When does the well e^(−r) + e^(−5r) first bind in the s wave? Pointwise and averaged bounds

Take H = −∇² − g v(r) (ħ = 1, mass ½) in the continuum in three dimensions, with v(r) = e^(−r) + e^(−5r). Bound states with ℓ = 0 appear at g = g₁, g₂, …. Write the radial function at zero energy as f/r, and bound g₁ by iterating from f₀ = 1. Compare the start 1 − e^(−2r), and the case of v multiplied by e^(−r).

Bounds are rounded outwards (lower ones down, upper ones up), and Temple's parameter ρ is rounded down. Errors and gaps come from the printed numbers.

Let h = Gf be the bounded solution of −h″ = v f with h(0) = 0. G has a positive kernel and eigenvalues 1/gⱼ, so g₁ lies between the extremes of f/Gf for any positive f (Collatz–Wielandt). Put fₙ₊₁ = Gfₙ.

v f₀ = e^(−r) + e^(−5r)
f₁ = 26/25 − e^(−r) − e^(−5r)/25
f₀/f₁ has its minimum 1/(26/25) = 25/26 ≈ 0.96154 at r = ∞, and diverges at r = 0. Indeed f₀ − (25/26)f₁ = z(25 + z⁴)/26 ≥ 0, with z = e^(−r).
v f₁ = 26e^(−r)/25 − e^(−2r) + 26e^(−5r)/25 − 26e^(−6r)/25 − e^(−10r)/25
f₂ = 4513/5625 − 26e^(−r)/25 + e^(−2r)/4 − 26e^(−5r)/625 + 13e^(−6r)/450 + e^(−10r)/2500
f₁/f₂ has its minimum (26/25)/(4513/5625) = 5850/4513 ≈ 1.2963 at r = ∞, and has its maximum, from the slopes, (6/5)/(214/375) = 225/107 ≈ 2.1028 at r = 0. Indeed f₁ − (5850/4513)f₂ = z(1 − z)(78550 + 5425z + 5425z² + 5425z³ + 8567z⁴ + 117z⁵ + 117z⁶ + 117z⁷ + 117z⁸)/225650 ≥ 0, with z = e^(−r).
v f₂ = 4513e^(−r)/5625 − 26e^(−2r)/25 + e^(−3r)/4 + 4513e^(−5r)/5625 − 676e^(−6r)/625 + 251e^(−7r)/900 − 26e^(−10r)/625 + 659e^(−11r)/22500 + e^(−15r)/2500
f₃ = 481629994/833765625 − 4513e^(−r)/5625 + 13e^(−2r)/50 − e^(−3r)/36 − 4513e^(−5r)/140625 + 169e^(−6r)/5625 − 251e^(−7r)/44100 + 13e^(−10r)/31250 − 659e^(−11r)/2722500 − e^(−15r)/562500
f₂/f₃ has its minimum (4513/5625)/(481629994/833765625) ≈ 1.3889 at r = ∞, and has its maximum, from the slopes, (214/375)/(277352/721875) = 205975/138676 ≈ 1.4853 at r = 0. Then f₄ is found in the same way, but not written out.

G is symmetric, so aᵢ₊ⱼ = ∫₀^∞ v fᵢ fⱼ dr depends only on i + j, and each aₖ/aₖ₊₁ is a Rayleigh quotient above g₁.
a₀ = 1 + 1/5 = 6/5 = 1.2
a₁ = 26/25 − 1/2 + 26/125 − 13/75 − 1/250 = 214/375 ≈ 0.5706667, a₀/a₁ = 225/107 ≈ 2.102804
a₂ = 277352/721875 ≈ 0.3842106, a₁/a₂ = 205975/138676 ≈ 1.485297
a₃ ≈ 0.2690161, a₂/a₃ ≈ 1.428207
a₄ ≈ 0.1895927, a₃/a₄ ≈ 1.418916

Temple's inequality needs a number ρ ≤ g₂. Here Tr G = ∫ r v dr = 26/25 = 1.04, so g₁ ≤ a₁/a₂ ≤ 1.486 gives g₂ ≥ 1/(26/25 − 1/1.486) ≥ 2.72. With ρ = 2.72, g₁ ≥ (ρaₖ₊₁ − aₖ)/(ρaₖ₊₂ − aₖ₊₁) if the numerator is positive, and k = 0 gives about 0.352213/0.474386. The row for fₙ gives the extremes of fₙ₋₁/fₙ, and then Temple's lower and Rayleigh's upper bound from the unrounded moments up to a₂ₙ, each pair with its relative gap.

iterate | least ratio | greatest | gap/g₁ | Temple | Rayleigh | gap/g₁
f₁ | 0.96 | none | open | 0.74 | 1.486 | 53%
f₂ | 1.29 | 2.11 | 58% | 1.4087 | 1.4190 | 0.73%
f₃ | 1.388 | 1.486 | 6.9% | 1.41650 | 1.416864 | 0.026%
f₄ | 1.4108 | 1.429 | 1.3% | 1.416771 | 1.4167851 | 0.0010%

A validated node count gives 1.41678184 < g₁ < 1.41678186, and g₂ ≈ 7.139. Measured from the middle of that interval, the last step divided the least ratio's error by 4.8 and Rayleigh's by 25. Knowing g₂ ≥ 7.13 would raise Temple's bound at f₂ to 1.41660, and cut its error from 0.57% to 0.013%.

Starting instead from f₀ = 1 − e^(−2r):
v f₀ = e^(−r) − e^(−3r) + e^(−5r) − e^(−7r)
f₁ = 10016/11025 − e^(−r) + e^(−3r)/9 − e^(−5r)/25 + e^(−7r)/49
f₀/f₁ has its minimum 1/(10016/11025) = 11025/10016 ≈ 1.1007 at r = ∞, and has its maximum, from the slopes, 2/(76/105) = 105/38 ≈ 2.7632 at r = 0. Indeed f₀ − (11025/10016)f₁ = z(1 − z)(11025 + 1009z − 216z² − 216z³ + 225z⁴ + 225z⁵)/10016 ≥ 0, with z = e^(−r).
v f₁ = 10016e^(−r)/11025 − e^(−2r) + e^(−4r)/9 + 10016e^(−5r)/11025 − 26e^(−6r)/25 + 58e^(−8r)/441 − e^(−10r)/25 + e^(−12r)/49
f₂ = 121441/180000 − 10016e^(−r)/11025 + e^(−2r)/4 − e^(−4r)/144 − 10016e^(−5r)/275625 + 13e^(−6r)/450 − 29e^(−8r)/14112 + e^(−10r)/2500 − e^(−12r)/7056
f₁/f₂ has its minimum (10016/11025)/(121441/180000) = 8012800/5950609 ≈ 1.3466 at r = ∞, and has its maximum, from the slopes, (76/105)/(4817/10500) = 7600/4817 ≈ 1.5777 at r = 0.
a₀ = 1 − 2/3 + 2/5 − 2/7 + 1/9 = 176/315 ≈ 0.5587302
a₁ = 871361/2315250 ≈ 0.3763572, a₀/a₁ = 1293600/871361 ≈ 1.484574
a₂ ≈ 0.2632385, a₁/a₂ ≈ 1.429719
So a₁/a₂ gives g₁ ≤ 1.430, an error of 0.93% instead of 4.9%, and f₁/f₂ lies between 1.346 and 1.58, a gap of 17% instead of 58%.

For v multiplied by e^(−r), from f₀ = 1:
v f₀ = e^(−2r) + e^(−6r)
f₁ = 5/18 − e^(−2r)/4 − e^(−6r)/36
f₀/f₁ has its minimum 1/(5/18) = 18/5 = 3.6 at r = ∞, and diverges at r = 0. Indeed f₀ − (18/5)f₁ = z²(9 + z⁴)/10 ≥ 0, with z = e^(−r).
v f₁ = 5e^(−2r)/18 − e^(−4r)/4 + 5e^(−6r)/18 − 5e^(−8r)/18 − e^(−12r)/36
f₂ = 197/3456 − 5e^(−2r)/72 + e^(−4r)/64 − 5e^(−6r)/648 + 5e^(−8r)/1152 + e^(−12r)/5184
f₁/f₂ has its minimum (5/18)/(197/3456) = 960/197 ≈ 4.8731 at r = ∞, and has its maximum, from the slopes, (2/3)/(37/432) = 288/37 ≈ 7.7838 at r = 0. Indeed f₁ − (960/197)f₂ = z²(1 − z²)(1881 + 261z² + 470z⁴ + 20z⁶ + 20z⁸)/21276 ≥ 0, with z = e^(−r).
a₀ = 1/2 + 1/6 = 2/3 ≈ 0.6666667
a₁ = 5/36 − 1/16 + 5/108 − 5/144 − 1/432 = 37/432 ≈ 0.08564815, a₀/a₁ = 288/37 ≈ 7.783784
a₂ = 197/6912 − 5/288 + 251/20736 − 25/2592 + 23/11520 − 5/7776 + 47/145152 + 1/93312 = 6241/408240 ≈ 0.01528758, a₁/a₂ = 34965/6241 ≈ 5.602468
a₃ = 533521/188116992 ≈ 0.002836113, a₂/a₃ = 14379264/2667605 ≈ 5.390327
a₄ ≈ 0.0005296840, a₃/a₄ ≈ 5.354349
Tr G = 5/18 ≈ 0.27778 and g₁ ≤ a₁/a₂ ≤ 5.603 allow ρ = 10. Temple's quotient at f₂ is about 0.0130736/0.00246073, so the moments give 5.312 ≤ g₁ ≤ 5.3544, while f₁/f₂ lies between 4.87 and 7.79. These gaps are 0.79% and 55% of the node count's g₁ ≈ 5.346.